Onsager's bound for 90 line charges in an anisotropic harmonic trap

90 classical line charges (or point vortices) move in a plane: 40 of kind A (charge q = 1), 30 of kind B (charge q = 2) and 20 of kind C (charge q = 6). A pair at distance r has the energy −qq′ ln r, and the trap gives each particle q(2x² + 3y²)/2. Enclose the lowest energy E₀.

Bounds are rounded outwards (lower ones down, upper ones up). Gaps come from the printed bounds, and shares of the gap are rounded so that they add up.

Onsager's idea is to smear each charge over a disc of radius a. By Newton's theorem that can only lower the repulsions, and it adds the self-energy q²(1/8 − ½ ln a). The result is a charged fluid, whose energy is convex in its density, so it can't lie below the fluid's equilibrium.

The fluid. A uniform ellipse with charge Q = 220 and semi-axes X, Y has the inner field 2Q(x/X, y/Y)/(X + Y). To cancel the trap it needs X(X + Y) = 220 and Y(X + Y) = 440/3. So (X + Y)² = 1100/3, X = 11.4891 and Y = 7.6594. Its energy is Q²[3/8 − ½ ln((X + Y)/2)] = 48400[3/8 − ¼ ln(275/3)] = −36519.722.

Smearing also raises a particle's trap energy by (5/8)qa². The two costs are least at a² = (2/5)q, when the disc has the fluid's density, and then total q²(3/8 − ½ ln a). The table uses the unrounded a.
kind | a | cost each | cost in all
A | 0.6325 | 0.60407 | 24.163
B | 0.8944 | 1.72314 | 51.694
C | 1.5492 | 5.62078 | 112.416
Subtracting 188.273 gives E₀ ≥ −36708.00.

The best of 300 numerical descents gives −36708.00 ≤ E₀ ≤ −36706.52. Smearing adds 88.00 to each of its second moments Σqx², which the table compares with the fluid's.
axis | fluid's edge | farthest particle | fluid's moment | crystal's | smeared crystal's
x | 11.49 | 10.94 | 7260 | 7171 | 7259
y | 7.66 | 7.16 | 3227 | 3139 | 3227

Overlapping discs account for 13.2% of the gap (uncertified, from unrounded values): 19 AA pairs within 1.26, the closest at 1.05 (0.4%); 47 AB pairs within 1.53, the closest at 1.25 (3.1%); 51 AC pairs within 2.18, the closest at 1.92 (3.7%); 18 BB pairs within 1.79, the closest at 1.60 (0.6%); 38 BC pairs within 2.44, the closest at 2.20 (3.5%) and 21 CC pairs within 3.10, the closest at 2.82 (1.9%). The rest is the smeared crystal's energy above the fluid's. Relative to Σq² = 880, the gap is 0.17%. Other shapes, each at its best size, do no better:
smearing | lower bound | gap
hollow rings | −36750.5 | 5.0%
Gaussian clouds | −36725.0 | 2.1%
discs of one radius, 1.265 | −36746.4 | 4.5%